Adsorbed layer on the centred rectangular lattice, with a hard core, V₆, V₇, V₈ and V₉

The infinite centred rectangular lattice consists of the integer points (x, y) with x + y even, with metric R² = x² + 2y². Each site has an occupation n = 0 or 1, and H = Σ V nᵢnⱼ, counting each pair once, with couplings labelled by symmetry class. No two particles may form a pair of class 1, 2, 3, 4 or 5. The particles model adatoms on the long-bridge sites of a bcc(110) face, ignoring any lower symmetry of the substrate.

class | R² | example | pairs per site
1 | 3 | (0,0) to (1,1) | 2
2 | 4 | (0,0) to (2,0) | 1
3 | 8 | (0,0) to (0,2) | 1
4 | 11 | (0,0) to (3,1) | 2
5 | 12 | (0,0) to (2,2) | 2
6 | 16 | (0,0) to (4,0) | 1
7 | 19 | (0,0) to (1,3) | 2
8 | 24 | (0,0) to (4,2) | 2
9 | 27 | (0,0) to (3,3) | 2

Bound the least energy per site E₀ at each coverage θ from 0 to close packing, for (V₆, V₇, V₈, V₉) = (−8, 5, −5, 3), (8, 8, 2, 5), (8, 5, 6, 6), (10, 4, 2, 1), (12, 7, 8, 1), (10, −4, 6, 7), (5, 1, 3, 1), (8, 7, 5, 1) and (6, −1, 4, 1).

With spatial averages θ = ⟨n⟩ and P = ⟨nᵢnⱼ⟩, the energy per site is E = V₆P₆ + 2V₇P₇ + 2V₈P₈ + 2V₉P₉. An inequality that holds in every state of a small cluster can be averaged over all the cluster's symmetry images. That makes it a linear constraint on these moments in any configuration, periodic or not. Below, a, b, c, … are the values on a cluster's sites, in order, and brackets give the classes of their pairs. Coexisting domains of two structures attain the chord between their points (θ, E). Kanamori's method proves a chord to be E₀ by writing E minus the chord as a sum of nonnegative terms.

For (−8, 5, −5, 3), E = −8P₆ + 10P₇ − 10P₈ + 6P₉. A search of periodic cells suggests these structures, with moments (θ, P₆, P₇, P₈, P₉):
I: the empty lattice; (0, 0, 0, 0, 0); E = 0
II: particles only where x + 2y ≡ 0 mod 8 (8-site cell); (1/8, 0, 0, 1/8, 0); E = −5/4
III: particles only where 3x − y ≡ 0 mod 12 (6-site cell); (1/6, 1/6, 1/12, 0, 1/12); E = 0

On the right triangle a (0,0), b (4,0), c (0,2) [ac excluded; ab in class 6; bc in 8], the integer N = a−b+c has ⟨N⟩ = θ and ⟨N²⟩ = 3θ − 2P₆ − 2P₈, so N(N−1) ≥ 0 gives L₁ = θ − P₆ − P₈ ≥ 0.
Chord I–II is exact, as E + 10θ = 10L₁ + 2P₆ + 10P₇ + 6P₉ ≥ 0.
On the 4-site cluster a (0,0), b (4,0), c (0,2), d (3,3) [ac, cd excluded; ab in 6; bd in 7; bc in 8; ad in 9], N = a−b+c+d has ⟨N⟩ = 2θ and ⟨N²⟩ = 4θ − 2P₆ − 2P₇ − 2P₈ + 2P₉, so N(N−1) ≥ 0 gives L₂ = θ − P₆ − P₇ − P₈ + P₉ ≥ 0.
On a (0,0), b (2,0), c (−1,1), d (3,3) [ab, ac, bc excluded; bd in 7; cd in 8; ad in 9], N = a+b+c−d has ⟨N⟩ = 2θ and ⟨N²⟩ = 4θ − 2P₇ − 2P₈ − 2P₉, so N(N−1) ≥ 0 gives L₃ = θ − P₇ − P₈ − P₉ ≥ 0.
On a (−1,−1), b (1,−1), c (0,0), d (2,0), e (−1,1), f (1,1), g (0,2), k (2,2) [ab, ac, ad, ae, af, bc, bd, be, bf, cd, ce, cf, cg, ck, de, df, dg, dk, ef, eg, ek, fg, fk, gk excluded; ag, bg, bk in 7; ak in 9], N = a+b+c+d+e+f+g+k has ⟨N⟩ = 8θ and ⟨N²⟩ = 8θ + 6P₇ + 2P₉, so (N−1)(N−2) ≥ 0 gives L₄ = 1 − 8θ + 3P₇ + P₉ ≥ 0.
Chord II–III is exact, as E − (30θ − 5) = 5L₁ + 3L₂ + 2L₃ + 5L₄ ≥ 0.
On (0,0), (2,0), (1,3) [ab excluded; ac, bc in 7], (a+b−c)(a+b−c−1) ≥ 0 gives L₅ = θ − 2P₇ ≥ 0.
Also 1/6 − θ = (1/6)L₃ + (1/6)L₄ + (1/6)L₅ + (1/6)P₈, so III is close-packed.

So at chemical potential μ the ground state has θ = 1/8 for −10 < μ < 30. A linear program at fixed θ also bounds E₀, starting from the range that the one-site moment leaves each term alone (Fréchet's inequalities). The table gives its bound at the θ of II and III as larger clusters are admitted, and the worst gap there, relative to |E| = 5/4 of II.

θ | 1/8 | 1/6 | gap
each term alone (Fréchet) | −9/4 | −3 | 240%
plus L on ≤ 3 sites | −5/4 | −5/3 | 133%
plus L on ≤ 4 sites | −5/4 | −5/3 | 133%
plus L on ≤ 8 sites | −5/4 | 0 | 0

For (8, 8, 2, 5), E = 8P₆ + 16P₇ + 4P₈ + 10P₉. The candidates are:
I: θ = 0, E = 0
IV: particles only where x − 5y ≡ 0 mod 20 (10-site cell); (1/10, 0, 0, 0, 0); E = 0
II: θ = 1/8, E = 1/2
V: particles only where x + 2y ≡ 0 mod 7 (7-site cell); (1/7, 0, 1/14, 1/14, 0); E = 10/7
III: θ = 1/6, E = 7/2

Chord I–IV is exact, as E = 8P₆ + 16P₇ + 4P₈ + 10P₉ ≥ 0.
On a (−1,−1), b (1,−1), c (−2,0), d (0,0), e (2,0), f (−1,1), g (1,1), k (−2,2), l (0,2), m (2,2) [ab, ac, ad, ae, af, ag, bc, bd, be, bf, bg, cd, cf, cg, ck, cl, de, df, dg, dk, dl, dm, ef, eg, el, em, fg, fk, fl, fm, gk, gl, gm, kl, lm excluded; ce, km in 6; ak, al, bl, bm in 7; cm, ek in 8; am, bk in 9], N = a+b+c+d+e+f+g+k+l+m has ⟨N⟩ = 10θ and ⟨N²⟩ = 10θ + 4P₆ + 8P₇ + 4P₈ + 4P₉, so (N−1)(N−2) ≥ 0 gives L₆ = 1 − 10θ + 2P₆ + 4P₇ + 2P₈ + 2P₉ ≥ 0.
Chord IV–II is exact, as E − (20θ − 2) = 2L₆ + 4P₆ + 8P₇ + 6P₉ ≥ 0.
On a (−1,−1), b (1,−1), c (−2,0), d (0,0), e (2,0), f (−1,1), g (1,1), k (0,2), l (2,2) [ab, ac, ad, ae, af, ag, bc, bd, be, bf, bg, cd, cf, cg, ck, de, df, dg, dk, dl, ef, eg, ek, el, fg, fk, fl, gk, gl, kl excluded; ce in 6; ak, bk, bl in 7; cl in 8; al in 9], N = a+b+c+d+e+f+g+k+l has ⟨N⟩ = 9θ and ⟨N²⟩ = 9θ + 2P₆ + 6P₇ + 2P₈ + 2P₉, so (N−1)(N−2) ≥ 0 gives L₇ = 1 − 9θ + P₆ + 3P₇ + P₈ + P₉ ≥ 0.
Chord II–V is exact, as E − (52θ − 6) = 3L₂ + 4L₃ + 5L₆ + L₇ ≥ 0.
Chord V–III is exact, as E − (87θ − 11) = 3L₂ + 4L₃ + 5L₅ + 11L₇ ≥ 0.
So θ = 1/10 for 0 < μ < 20, θ = 1/8 for 20 < μ < 52 and θ = 1/7 for 52 < μ < 87. At θ = 1/6 the linear program's bound, with Fréchet's inequalities always kept, drops from 7/2 to 17/6 without L₃, 8/3 without L₅ and 17/6 without L₇. No other single L matters there.

For (8, 5, 6, 6), E = 8P₆ + 10P₇ + 12P₈ + 12P₉. The candidates are:
I: θ = 0, E = 0
IV: θ = 1/10, E = 0
VI: particles only where 3x − y ≡ 0 mod 16 (8-site cell); (1/8, 0, 1/16, 0, 0); E = 5/8
V: θ = 1/7, E = 11/7
III: θ = 1/6, E = 19/6

Chord I–IV is exact, as E = 8P₆ + 10P₇ + 12P₈ + 12P₉ ≥ 0.
Chord IV–VI is exact, as E − (25θ − 5/2) = (5/2)L₆ + 3P₆ + 7P₈ + 7P₉ ≥ 0.
On a (−1,−1), b (1,−1), c (3,−1), d (−2,0), e (0,0), f (2,0), g (−1,1), k (1,1), l (3,1), m (0,2), o (2,2), add these lines, whose means follow the arrows:
  c − (a + b + d + e + f + g + k + l + m + o) → −9θ
  df + gl − ac → P₆
  am + bm + bo − co → 2P₇
  2do + al − cg → 2P₈
  2ao → 2P₉
  dl − cd → 0, in a further class 9′, with R² = 27
Over 29 allowed states the least sum is −1, so L₈ = 1 − 9θ + P₆ + 2P₇ + 2P₈ + 2P₉ ≥ 0.
Chord VI–V is exact, as E − (53θ − 6) = L₅ + 6L₈ + 2P₆ ≥ 0.
Chord V–III is exact, as E − (67θ − 8) = 4L₃ + L₅ + 8L₈ ≥ 0.
So θ = 1/10 for 0 < μ < 25, θ = 1/8 for 25 < μ < 53 and θ = 1/7 for 53 < μ < 67.

For (10, 4, 2, 1), E = 10P₆ + 8P₇ + 4P₈ + 2P₉. The candidates are:
I: θ = 0, E = 0
IV: θ = 1/10, E = 0
VII: particles only where 2x + y ≡ 0 mod 9 (9-site cell); (1/9, 0, 0, 0, 1/18); E = 1/9
V: θ = 1/7, E = 6/7
III: θ = 1/6, E = 5/2

Chord I–IV is exact, as E = 10P₆ + 8P₇ + 4P₈ + 2P₉ ≥ 0.
Chord IV–VII is exact, as E − (10θ − 1) = L₆ + 8P₆ + 4P₇ + 2P₈ ≥ 0.
On the sites of L₈, add:
  c − (a + b + d + e + f + g + k + l + m + o) → −9θ
  df + gl → 2P₆
  am + bm + bo − co → 2P₇
  2do + al − cg → 2P₈
  ao − cm → 0, in class 9
  dl − cd → 0, in class 9′
Over 29 allowed states the least sum is −1, so L₉ = 1 − 9θ + 2P₆ + 2P₇ + 2P₈ ≥ 0.
On the sites of L₈, add:
  c − (a + b + d + e + f + g + k + l + m + o) → −9θ
  df + gl → 2P₆
  am + bm + bo → 3P₇
  al + do − cg → P₈
  ao − cm → 0, in class 9
  dl − cd → 0, in class 9′
Over 29 allowed states the least sum is −1, so L₁₀ = 1 − 9θ + 2P₆ + 3P₇ + P₈ ≥ 0.
Chord VII–V is exact, as E − ((47/2)θ − 5/2) = L₆ + (1/2)L₉ + L₁₀ + 5P₆ ≥ 0.
Chord V–III is exact, as E − (69θ − 9) = 6L₂ + 6L₃ + 2L₇ + 7L₉ ≥ 0.
So θ = 1/10 for 0 < μ < 10, θ = 1/9 for 10 < μ < 47/2 and θ = 1/7 for 47/2 < μ < 69. At θ = 1/6 the linear program's bound drops from 5/2 to 2 without L₃. No other single L matters there.

For (12, 7, 8, 1), E = 12P₆ + 14P₇ + 16P₈ + 2P₉. The candidates are:
I: θ = 0, E = 0
IV: θ = 1/10, E = 0
VII: θ = 1/9, E = 1/9
VI: θ = 1/8, E = 7/8
III: θ = 1/6, E = 10/3

Chord I–IV is exact, as E = 12P₆ + 14P₇ + 16P₈ + 2P₉ ≥ 0.
Chord IV–VII is exact, as E − (10θ − 1) = L₆ + 10P₆ + 10P₇ + 14P₈ ≥ 0.
Chord VII–VI is exact, as E − (55θ − 6) = L₆ + 5L₉ + 4P₈ ≥ 0.
On the sites of L₈, add:
  −d − 2(a + b + e + f + g + k + l + m + o) → −19θ
  2gl + df → 3P₆
  2(am + bm + bo) → 6P₇
  2(al + do) → 4P₈
  2ao → 2P₉
  dl − cd → 0, in class 9′
Over 29 allowed states the least sum is −2, so L₁₁ = 2 − 19θ + 3P₆ + 6P₇ + 4P₈ + 2P₉ ≥ 0.
Chord VI–III is exact, as E − (59θ − 13/2) = (1/2)L₈ + 5L₉ + (1/2)L₁₁ + 3P₈ ≥ 0.
So θ = 1/10 for 0 < μ < 10, θ = 1/9 for 10 < μ < 55 and θ = 1/8 for 55 < μ < 59.

For (10, −4, 6, 7), E = 10P₆ − 8P₇ + 12P₈ + 14P₉. The candidates are:
I: θ = 0, E = 0
VI: θ = 1/8, E = −1/2
V: θ = 1/7, E = 2/7
III: θ = 1/6, E = 13/6

Chord I–VI is exact, as E + 4θ = 4L₅ + 10P₆ + 12P₈ + 14P₉ ≥ 0.
Chord VI–V is exact, as E − (44θ − 6) = 10L₅ + 2L₈ + 4L₉ + 10P₉ ≥ 0.
Chord V–III is exact, as E − (79θ − 11) = 10L₂ + 10L₅ + 2L₈ + 9L₉ ≥ 0.
So θ = 1/8 for −4 < μ < 44 and θ = 1/7 for 44 < μ < 79.

For (5, 1, 3, 1), E = 5P₆ + 2P₇ + 6P₈ + 2P₉. The candidates are:
I: θ = 0, E = 0
IV: θ = 1/10, E = 0
VI: θ = 1/8, E = 1/8
III: θ = 1/6, E = 7/6

Chord I–IV is exact, as E = 5P₆ + 2P₇ + 6P₈ + 2P₉ ≥ 0.
Chord IV–VI is exact, as E − (5θ − 1/2) = (1/2)L₆ + 4P₆ + 5P₈ + P₉ ≥ 0.
Chord VI–III is exact, as E − (25θ − 3) = 2L₅ + L₈ + 2L₉ ≥ 0.
So θ = 1/10 for 0 < μ < 5 and θ = 1/8 for 5 < μ < 25.

For (8, 7, 5, 1), E = 8P₆ + 14P₇ + 10P₈ + 2P₉. The candidates are:
I: θ = 0, E = 0
IV: θ = 1/10, E = 0
VII: θ = 1/9, E = 1/9
III: θ = 1/6, E = 8/3

Chord I–IV is exact, as E = 8P₆ + 14P₇ + 10P₈ + 2P₉ ≥ 0.
Chord IV–VII is exact, as E − (10θ − 1) = L₆ + 6P₆ + 10P₇ + 8P₈ ≥ 0.
On the sites of L₈, add:
  c − (a + b + d + e + f + g + k + l + m + o) → −9θ
  df + gl − ac → P₆
  2am + bm + bo → 4P₇
  al + do − cg → P₈
  ao − cm → 0, in class 9
  dl − cd → 0, in class 9′
Over 29 allowed states the least sum is −1, so L₁₂ = 1 − 9θ + P₆ + 4P₇ + P₈ ≥ 0.
Chord VII–III is exact, as E − (46θ − 5) = 2L₉ + L₁₁ + L₁₂ + P₈ ≥ 0.
So θ = 1/10 for 0 < μ < 10 and θ = 1/9 for 10 < μ < 46.

For (6, −1, 4, 1), E = 6P₆ − 2P₇ + 8P₈ + 2P₉. The candidates are:
I: θ = 0, E = 0
VI: θ = 1/8, E = −1/8
III: θ = 1/6, E = 1

Chord I–VI is exact, as E + θ = L₅ + 6P₆ + 8P₈ + 2P₉ ≥ 0.
Chord VI–III is exact, as E − (27θ − 7/2) = (9/2)L₅ + L₈ + (5/2)L₉ + P₈ ≥ 0.
So θ = 1/8 for −1 < μ < 27.

The searches whose results were kept took 0.5 s, with candidate clusters and inequalities already listed.